Smearing bounds for a quantum plasma of four species

Point charges Z fill space on a rigid background of charge density −3/(4πr_s³), with Coulomb forces, in Hartree units. We bound the ground-state energy per particle, ε, at r_s = 0.08, 0.3, 3 and 10.

Species | Fixed share | Z | Mass | Statistics
A | 0.1 | 1 | 1 | Bose
B | 0.5 | 2 | 2 | Fermi, one flavour
C | 0.3 | 4 | 3 | Fermi, four flavours
D | 0.1 | 5 | 4 | Fermi, two flavours

Bounds are rounded outwards (lower ones down, upper ones up), and each species' trial energy is rounded up. Gaps come from the printed numbers.

Following Lieb and Narnhofer, smear each charge over a radius R, with a share Q(y) of it within yR. By Newton's theorem that lowers the repulsion, and with the self-energies Z²α/R added the electrostatic energy is positive. Here α = (1 + ∫₀¹Q²/y² dy)/2. The background costs ZβR²/(2r_s³) more, with β = ∫₀¹y² dQ. The best R = r_s∛(Zα/β) bounds the potential energy by −cZ^(5/3)/r_s, where c = (3/2)∛(α²β).

(a) The density ∝ y(1 + y²)(1 − y³) has Q = (63/41)y⁴ + (42/41)y⁶ − (36/41)y⁷ − (28/41)y⁹, so Q²/y² = (3969/1681)y⁶ + (5292/1681)y⁸ − (4536/1681)y⁹ + (1764/1681)y¹⁰ − (6552/1681)y¹¹ + (1296/1681)y¹² − (2352/1681)y¹³ + (2016/1681)y¹⁴ + (784/1681)y¹⁶. Then 2α = 1 + 567/1681 + 588/1681 − 2268/8405 + 1764/18491 − 546/1681 + 1296/21853 − 168/1681 + 672/8405 + 784/28577 = 25634574/20432555, and β = 42/41 + 63/82 − 28/41 − 252/451 = 497/902. So ∛(α/β) = 1.044 and c ≤ 0.9012.

(b) The density ∝ y(1 − y) has Q = 5y⁴ − 4y⁵, so Q²/y² = 25y⁶ − 40y⁷ + 16y⁸. Then 2α = 1 + 25/7 − 5 + 16/9 = 85/63, and β = 10/3 − 20/7 = 10/21. So ∛(α/β) = 1.123 and c ≤ 0.9010.

(c) The density ∝ (1 + 3y)(1 − y³) has Q = (28/41)y³ + (63/41)y⁴ − (14/41)y⁶ − (36/41)y⁷, so Q²/y² = (784/1681)y⁴ + (3528/1681)y⁵ + (3969/1681)y⁶ − (784/1681)y⁷ − (3780/1681)y⁸ − (4536/1681)y⁹ + (196/1681)y¹⁰ + (1008/1681)y¹¹ + (1296/1681)y¹². Then 2α = 1 + 784/8405 + 588/1681 + 567/1681 − 98/1681 − 420/1681 − 2268/8405 + 196/18491 + 84/1681 + 1296/21853 = 1589238/1201915, and β = 84/205 + 42/41 − 21/82 − 28/41 = 203/410. So ∛(α/β) = 1.101 and c ≤ 0.9006.

The uniform ball has α = β = 3/5 and c = 9/10, the best of these. Here ⟨Z^(5/3)⟩ = 0.1 + 0.5 × 3.17480 + 0.3 × 10.0794 + 0.1 × 14.6201 = 6.17323, which one radius for all would raise to ∛(⟨Z²⟩²⟨Z⟩) = ∛(9.4² × 2.8) = 6.27776. Ideal Fermi seas bound the kinetic energy by (0.5 × 0.278104 + 0.3 × 0.0523412 + 0.1 × 0.0299579)/r_s² = 0.157750/r_s². From above, fermions take the best of a Fermi sea, a polarized one and a polarized determinant of Gaussians on a bcc lattice while bosons take a Bogoliubov state or a bcc crystal of Gaussians. The species are either mixed but independent, or apart in neutral domains, and the table has each one's energy per particle.

r_s | 0.08 | 0.3 | 3 | 10
ε ≥, uniform balls of one radius | −45.98 | −17.09 | −1.866 | −0.5635
ε ≥, (a) | −44.90 | −16.80 | −1.837 | −0.5548
ε ≥, (b) | −44.88 | −16.79 | −1.837 | −0.5547
ε ≥, (c) | −44.85 | −16.78 | −1.836 | −0.5544
ε ≥, uniform balls with R ∝ ∛Z | −44.81 | −16.77 | −1.835 | −0.5541
A mixed | −0.98 (Bogoliubov) | −0.31 (Bogoliubov) | −0.044 (crystal) | −0.0205 (crystal)
B mixed | 27.21 (sea) | −1.24 (sea) | −0.500 (crystal) | −0.1734 (crystal)
C mixed | −35.08 (crystal) | −15.80 (crystal) | −2.050 (crystal) | −0.6449 (crystal)
D mixed | −60.94 (crystal) | −20.27 (crystal) | −2.322 (crystal) | −0.7146 (crystal)
ε ≤, mixed | −3.11 | −7.41 | −1.101 | −0.3536
A apart | −2.43 (Bogoliubov) | −0.82 (Bogoliubov) | −0.108 (Bogoliubov) | −0.0426 (crystal)
B apart | 63.42 (sea) | 0.03 (sea) | −0.659 (crystal) | −0.2369 (crystal)
C apart | −36.47 (polarized) | −19.59 (crystal) | −2.676 (crystal) | −0.8482 (crystal)
D apart | −89.89 (crystal) | −33.42 (crystal) | −4.043 (crystal) | −1.2566 (crystal)
ε ≤, apart | 11.54 | −9.28 | −1.547 | −0.5028
best gap/(0.9⟨Z^(5/3)⟩/r_s) | 60% | 40% | 16% | 9.2%